Effective mass along ∇z from the ground state's density, in a hexagonal lattice with space group P6₃/mcm

In the infinite continuum, H = −∇² + (∇²√ρ)/√ρ has ground state √ρ, where

ρ = 1 + 0.6 C₁ − 0.25 C₂
C₁ = cos x + cos y + cos(x − y)
C₂ = [sin(2x − y) − sin(x − 2y) − sin(x + y)] sin z

The coordinates are the phases of the reciprocal basis vectors, in which ∇² = ∂x² + ∂x∂y + ∂y² + 0.5∂z². For small k along ∇z the lowest band is φ|k|². Bound φ = m/m*, which is also a mean-field condensate's superfluid fraction at this density.

Bounds are rounded outwards (lower ones down, upper ones up). Percentages come from the printed numbers.

For periodic u, the state √ρ exp(iκ(z + u)) has energy κ²J, where J = ⟨ρ|∇(z + u)|²⟩ is a mean over the cell. The best u is exact to order κ², so φ = min J/0.5. Subdividing the cell proves 0.09 ≤ ρ ≤ 2.81, so φ ≥ 0.09. By Cauchy–Schwarz, any conserved current also gives a lower bound. A uniform one gives φ ≥ 1/⟨1/ρ⟩ ≥ 0.46, and straight streamlines (Leggett) the mean of each line's harmonic mean, φ ≥ 0.93. At fixed z, ρ averages to 1, so no u(z) improves on φ ≤ 1.

Any u has a residual r = ∇·ρ∇(z + u), and correcting it would lower J by exactly ⟨r (−∇·ρ∇)⁻¹ r⟩. Replacing ρ there by its extremes puts the minimum between J − R/0.09 and J − R/2.81, where R = ⟨r (−∇²)⁻¹ r⟩. These six waves are needed, with −∇²f = tf:

wave | t | mean square
f₁ = [sin(2x − y) − sin(x − 2y) − sin(x + y)] cos z | 3.5 | 3/4
f₂ = sin 2z | 2 | 1/2
f₃ = [cos(2x − y) + cos(x − 2y) + cos(x + y)] sin 2z | 5 | 3/4
f₄ = [sin(3x − 2y) + sin(3x − y) − sin(2x − 3y) − sin(2x + y) − sin(x − 3y) − sin(x + 2y)] cos z | 7.5 | 3/2
f₅ = [cos 3x + cos 3y + cos(3x − 3y)] sin 2z | 11 | 3/4
f₆ = [cos(4x − 2y) + cos(2x − 4y) + cos(2x + 2y)] sin 2z | 14 | 3/4

∇z·∇C₁ = 0 and ∇z·∇C₂ = 0.5 f₁. So u = 0 has r = −0.125 f₁ and R = 0.125²×(3/4)/3.5 ≈ 0.0033482, giving 0.9255 ≤ φ ≤ 0.9977, which gains nothing from below. Next vary u in f₁.

−∇·(C₁∇f₁) = (5/2) f₄
−∇·(C₂∇f₁) = (3/4) f₂ − (5/4) f₃ + (11/4) f₅ − (7/4) f₆

With coefficient c₁, J = 0.5 + 0.1875 c₁ + 2.625 c₁². Near its minimum, u = −0.036 f₁ has J ≈ 0.4967 and
r = 0.001 f₁ − 0.00675 f₂ + 0.01125 f₃ + 0.054 f₄ − 0.02475 f₅ + 0.01575 f₆.
Then R ≈ 0.000669 (its largest parts being 87% from f₄, 6.2% from f₅ and 2.8% from f₃), so 0.978 ≤ φ ≤ 0.993. The best u has the symmetry of ∇z·∇ρ, and all such waves up to a cutoff give:

symmetrized waves in u | J/0.5 ≤ | φ ≥ | φ ≤ | width/(1 − φ) | time
3 with t ≤ 3.5 | 0.994 | 0.978 | 0.993 | 179% | 1 ms
7 with t ≤ 7.5 | 0.9922 | 0.9877 | 0.9920 | 51% | 0.8 ms
16 with t ≤ 13.5 | 0.9919 | 0.9899 | 0.9918 | 23% | 0.9 ms
36 with t ≤ 23.5 | 0.99166 | 0.99124 | 0.99165 | 4.9% | 6 ms
80 with t ≤ 40.5 | 0.991617 | 0.991530 | 0.991614 | 1.0% | 2 ms
176 with t ≤ 69 | 0.9916058 | 0.9915965 | 0.9916055 | 0.11% | 13 ms
390 with t ≤ 119 | 0.99160458 | 0.99160370 | 0.99160455 | 0.010% | 30 ms
628 with t ≤ 164.5 | 0.99160447 | 0.99160430 | 0.99160447 | 0.0020% | 58 ms

So 1.00846661 ≤ m*/m ≤ 1.00846679. Second order in ρ − 1 gives 1 − 0.0033482/0.5, which is provably too high, by about 20% of 1 − φ. Along ∇x, φ lies in [0.64103, 0.64173], so that direction is heavier.

Changing the modulation gives:

ρ | second order | certified φ
1 + 0.3 C₁ − 0.125 C₂ | 0.99833 | [0.99824, 0.99825]
1 − 0.3 C₁ + 0.125 C₂ | 0.99833 | [0.99821, 0.99822]
1 − 0.25 C₂ | 0.99330 | [0.99311, 0.99312]
1 + 0.6 C₁ | 1 | 1